Density-matrix bounds for NBr₂ as Br1–N–Br2 bends, (7e, 6o)

The model geometry is C2v, with these bond lengths in Å: each N–Br 1.85. Angle: Br1–N–Br2 113°. From there the angle Br1–N–Br2 is set to θ = 90°, 105°, 120°, 135°, 150°, 165° and 180°. At each point H is the Coulomb Hamiltonian of 7 electrons in the 6 natural orbitals of a ²B₁ CASSCF/cc-pVDZ solution, with 35 inner orbitals (14 a₁, 5 a₂, 4 b₁, 12 b₂) kept full. This finite model is defined by its integrals in double precision, and its lower bounds say nothing about the continuum.

Orbitals at 120° (C2v labels; main atomic weights):
1 (b₁): π(N–Br); Br 4p 86%, N 2p 14%
2 (b₂): σ(N–Br); Br 4p 53%, N 2p 45%
3 (a₁): σ(N–Br); N 2p 54%, Br 4p 42%
4 (b₁): π*(N–Br); N 2p 85%, Br 4p 14%
5 (a₁): σ*(N–Br); Br 4p 51%, N 2p 31%
6 (b₂): σ*(N–Br); N 2p 49%, Br 4p 45%

E(θ) is H's lowest doublet eigenvalue, in millihartree (mEh) from −5199.103 hartree. The correlation energy will mean its depth below Φ, the high-spin determinant of these orbitals with most weight in that state. How do the lower bounds hold up along this path, and what do they prove about its shape?

Energy bounds are rounded outwards (lower ones down, upper ones up). The gaps and percentages that follow come from the printed numbers.

⟨H⟩ is linear in the one- and two-electron density matrices (the moments), so its minimum under conditions that every state obeys is a lower bound, here certified in interval arithmetic. The minimizing moments are called the optimum. With annihilators a, occupations n = a†a and their total N, ⟨B†B⟩ ≥ 0 for any linear combination B of monomials aa (D), a†a† (Q) or a†a (G). For aaa (T1) or a†aa (T2), the three-electron terms cancel in ⟨B†B + BB†⟩ ≥ 0. With S_z = S = 1/2, the sum rules are ⟨X(N↑ − 4)⟩ = ⟨X(N↓ − 3)⟩ = ⟨XS₊⟩ = 0 for X = 1 or a†a.

Full CI gives the trial state Ψ (²B₁), which is numerically exact, so the gaps below are the lower bounds' own slack.
θ | natural occupations | weight of Φ | correlation energy | E ≤
90° | 1.99 1.94 1.94 1.01 0.06 0.06 | 0.94 | 76.5 | −39.900
105° | 1.99 1.95 1.94 1.01 0.06 0.05 | 0.94 | 75.5 | −74.387
120° | 1.99 1.95 1.94 1.01 0.07 0.05 | 0.94 | 75.3 | −75.119
135° | 1.99 1.95 1.93 1.01 0.07 0.05 | 0.93 | 76.1 | −58.755
150° | 1.99 1.95 1.92 1.01 0.09 0.05 | 0.93 | 77.7 | −32.024
165° | 1.99 1.95 1.91 1.01 0.10 0.04 | 0.92 | 78.5 | 0.667
180° | 1.99 1.96 1.94 1.01 0.07 0.04 | 0.94 | 67.2 | 31.751

Lower bounds, with each gap as a share of the correlation energy:
θ | DQ | DQG | DQG+T1 | DQG+T1+T2
90° | −320 (366%) | −43.19 (4.3%) | −41.551 (2.2%) | −40.291 (0.51%)
105° | −341 (353%) | −77.72 (4.4%) | −75.964 (2.1%) | −74.745 (0.47%)
120° | −335 (345%) | −78.55 (4.6%) | −76.674 (2.1%) | −75.452 (0.44%)
135° | −315 (337%) | −62.40 (4.8%) | −60.337 (2.1%) | −59.073 (0.42%)
150° | −286 (327%) | −35.98 (5.1%) | −33.669 (2.1%) | −32.328 (0.39%)
165° | −250 (319%) | −3.61 (5.4%) | −1.012 (2.1%) | 0.389 (0.35%)
180° | −190 (330%) | 27.55 (6.3%) | 30.515 (1.8%) | 31.558 (0.29%)
mean seconds | 0.05 | 0.1 | 0.2 | 0.9

Next is the DQG optimum, uncertified. An eigenvalue is the least value of a condition's mean square over B with coefficients of norm 1 (– if above −10⁻⁵).
θ | DQG gap | largest difference from Ψ's occupations | T1 eigenvalue | T2 eigenvalue | gap closed by T1
90° | 3.29 | 0.0064 | −0.0041 | −0.0057 | 50%
105° | 3.333 | 0.0059 | −0.0042 | −0.0059 | 53%
120° | 3.431 | 0.0062 | −0.0043 | −0.0063 | 55%
135° | 3.645 | 0.0073 | −0.0047 | −0.0071 | 57%
150° | 3.956 | 0.0085 | −0.0052 | −0.0081 | 58%
165° | 4.277 | 0.0092 | −0.0051 | −0.0082 | 61%
180° | 4.201 | 0.0061 | −0.0047 | −0.0082 | 71%

At 120°, Ψ has the leading weights |222100⟩ 0.935, |211111⟩ 0.019, |220120⟩ 0.014 (digits are occupations of that point's natural orbitals, in order). The DQG optimum violates T1, for example on orbitals 2 [σ(N–Br)] and 5, 6 [σ*(N–Br)]. Take B₁ = a₅↓a₅↑a₂↓ and B₂ = a₆↓a₆↑a₂↓ (braces are anticommutators).
rounded mean of | Ψ | DQG
{B₁†, B₁} = n₂↓n₅↑n₅↓ + (1−n₂↓)(1−n₅↑)(1−n₅↓) = 1 − n₂↓ − n₅↑ − n₅↓ + n₂↓n₅↑ + n₂↓n₅↓ + n₅↑n₅↓ | 0.0271 | 0.0283
{B₂†, B₂} = n₂↓n₆↑n₆↓ + (1−n₂↓)(1−n₆↑)(1−n₆↓) | 0.0034 | −0.0008
{B₁†, B₂} = [n₂↓ + (1−n₂↓)]a†₅↑a†₅↓a₆↓a₆↑ = a†₅↑a†₅↓a₆↓a₆↑ | 0.0083 | 0.0091
The last column's −0.0008 for B₂ is already impossible, and the cross term makes it worse. For B = B₁ − 2B₂, ⟨B†B + BB†⟩ = 0.0283 − 4×0.0008 − 4×0.0091 = −0.0113, against 0.0075 in Ψ. Alone, this 2×2 block gives E ≥ −78.42, closing 3.8% of the gap.

That optimum also violates T2, for example on orbitals 3 [σ(N–Br)] and 5, 6 [σ*(N–Br)]. Take B₁ = a†₅↑a₆↓a₃↓ and B₂ = a†₆↑a₅↓a₃↓.
rounded mean of | Ψ | DQG
{B₁†, B₁} = n₃↓(1−n₅↑)n₆↓ + (1−n₃↓)n₅↑(1−n₆↓) = n₅↑ − n₃↓n₅↑ + n₃↓n₆↓ − n₅↑n₆↓ | 0.0289 | 0.0324
{B₂†, B₂} = n₃↓n₅↓(1−n₆↑) + (1−n₃↓)(1−n₅↓)n₆↑ | 0.0036 | −0.0001
{B₁†, B₂} = −[n₃↓ + (1−n₃↓)]a†₆↑a†₆↓a₅↓a₅↑ = −a†₆↑a†₆↓a₅↓a₅↑ | −0.0083 | −0.0091
The last column's −0.0001 for B₂ is already impossible, and the cross term makes it worse. For B = B₁ + 3B₂, ⟨B†B + BB†⟩ = 0.0324 − 9×0.0001 − 6×0.0091 = −0.0231, against 0.0115 in Ψ. Alone, this 2×2 block gives E ≥ −78.50, closing 1.5% of the gap.

At 165°, where the DQG gap is largest in mEh, Ψ has the leading weights |222100⟩ 0.918, |220120⟩ 0.024, |211111⟩ 0.020. The DQG optimum violates T2, for example on orbitals 1 [π(N–Br)], 3 [nonbonding], 4 [N 2pπ] and 5 [σ*(N–Br)]. Take B₁ = a†₃↓a₄↑a₁↓ and B₂ = a†₅↓a₄↓a₄↑.
rounded mean of | Ψ | DQG
{B₁†, B₁} = n₁↓(1−n₃↓)n₄↑ + (1−n₁↓)n₃↓(1−n₄↑) = n₃↓ − n₁↓n₃↓ + n₁↓n₄↑ − n₃↓n₄↑ | 0.0394 | 0.0430
{B₂†, B₂} = n₄↑n₄↓(1−n₅↓) + (1−n₄↑)(1−n₄↓)n₅↓ | 0.0065 | 0.0022
{B₁†, B₂} = −[n₄↑ + (1−n₄↑)]a†₁↓a†₅↓a₄↓a₃↓ = −a†₁↓a†₅↓a₄↓a₃↓ | 0.0128 | 0.0152
In the last column the cross term's size exceeds the Cauchy–Schwarz limit √(0.0430×0.0022) = 0.0097. For B = B₁ − 2B₂, ⟨B†B + BB†⟩ = 0.0430 + 4×0.0022 − 4×0.0152 = −0.0090, against 0.0142 in Ψ. Alone, this 2×2 block gives E ≥ −3.55, closing 1.4% of the gap.

That optimum also violates T1, for example on orbitals 2 [σ(N–Br)], 3 [nonbonding] and 5 [σ*(N–Br)]. Take B₁ = a₃↓a₂↓a₂↑ and B₂ = a₅↓a₅↑a₃↓.
rounded mean of | Ψ | DQG
{B₁†, B₁} = n₂↑n₂↓n₃↓ + (1−n₂↑)(1−n₂↓)(1−n₃↓) = 1 − n₂↑ − n₂↓ − n₃↓ + n₂↑n₂↓ + n₂↑n₃↓ + n₂↓n₃↓ | 0.9245 | 0.9256
{B₂†, B₂} = n₃↓n₅↑n₅↓ + (1−n₃↓)(1−n₅↑)(1−n₅↓) | 0.0050 | 0.0017
{B₁†, B₂} = [n₃↓ + (1−n₃↓)]a†₂↑a†₂↓a₅↓a₅↑ = a†₂↑a†₂↓a₅↓a₅↑ | −0.0609 | −0.0640
In the last column the cross term's size exceeds the Cauchy–Schwarz limit √(0.9256×0.0017) = 0.0397. For B = B₁ + 10B₂, ⟨B†B + BB†⟩ = 0.9256 + 100×0.0017 − 20×0.0640 = −0.1844, against 0.2065 in Ψ. Alone, this 2×2 block gives E ≥ −3.56, closing 1.2% of the gap.

At 180°, Ψ has the leading weights |222100⟩ 0.937, |211111⟩ 0.016, |220120⟩ 0.013. The DQG optimum violates T1, for example on orbitals 1 [π(N–Br)], 3 [σ(N–Br)], 4 [N 2pπ] and 5 [σ*(N–Br)]. Take B₁ = a₄↑a₃↓a₁↓ and B₂ = a₅↑a₄↓a₁↓.
rounded mean of | Ψ | DQG
{B₁†, B₁} = n₁↓n₃↓n₄↑ + (1−n₁↓)(1−n₃↓)(1−n₄↑) = 1 − n₁↓ − n₃↓ − n₄↑ + n₁↓n₃↓ + n₁↓n₄↑ + n₃↓n₄↑ | 0.9571 | 0.9570
{B₂†, B₂} = n₁↓n₄↓n₅↑ + (1−n₁↓)(1−n₄↓)(1−n₅↑) | 0.0087 | 0.0073
{B₁†, B₂} = [n₁↓ + (1−n₁↓)]a†₃↓a†₄↑a₅↑a₄↓ = a†₃↓a†₄↑a₅↑a₄↓ | 0.0896 | 0.0968
In the last column the cross term's size exceeds the Cauchy–Schwarz limit √(0.9570×0.0073) = 0.0836. For B = B₁ − 8B₂, ⟨B†B + BB†⟩ = 0.9570 + 64×0.0073 − 16×0.0968 = −0.1246, against 0.0803 in Ψ. Alone, this 2×2 block gives E ≥ 27.62, closing 1.7% of the gap.

One point's lower bound and another's upper bound enclose E(180°) − E(120°), which the trial energies put at 106.87.
conditions | at least | at most | width over that
DQG | 27.55 − (−75.119) = 102.669 | 31.751 − (−78.55) = 110.301 | 7.1%
DQG+T1 | 30.515 − (−75.119) = 105.634 | 31.751 − (−76.674) = 108.425 | 2.6%
DQG+T1+T2 | 31.558 − (−75.119) = 106.677 | 31.751 − (−75.452) = 107.203 | 0.49%
DQG+T1+T2 proves that 120° is the lowest of these points in this orbital space, whereas DQG+T1 cannot rule out 105°.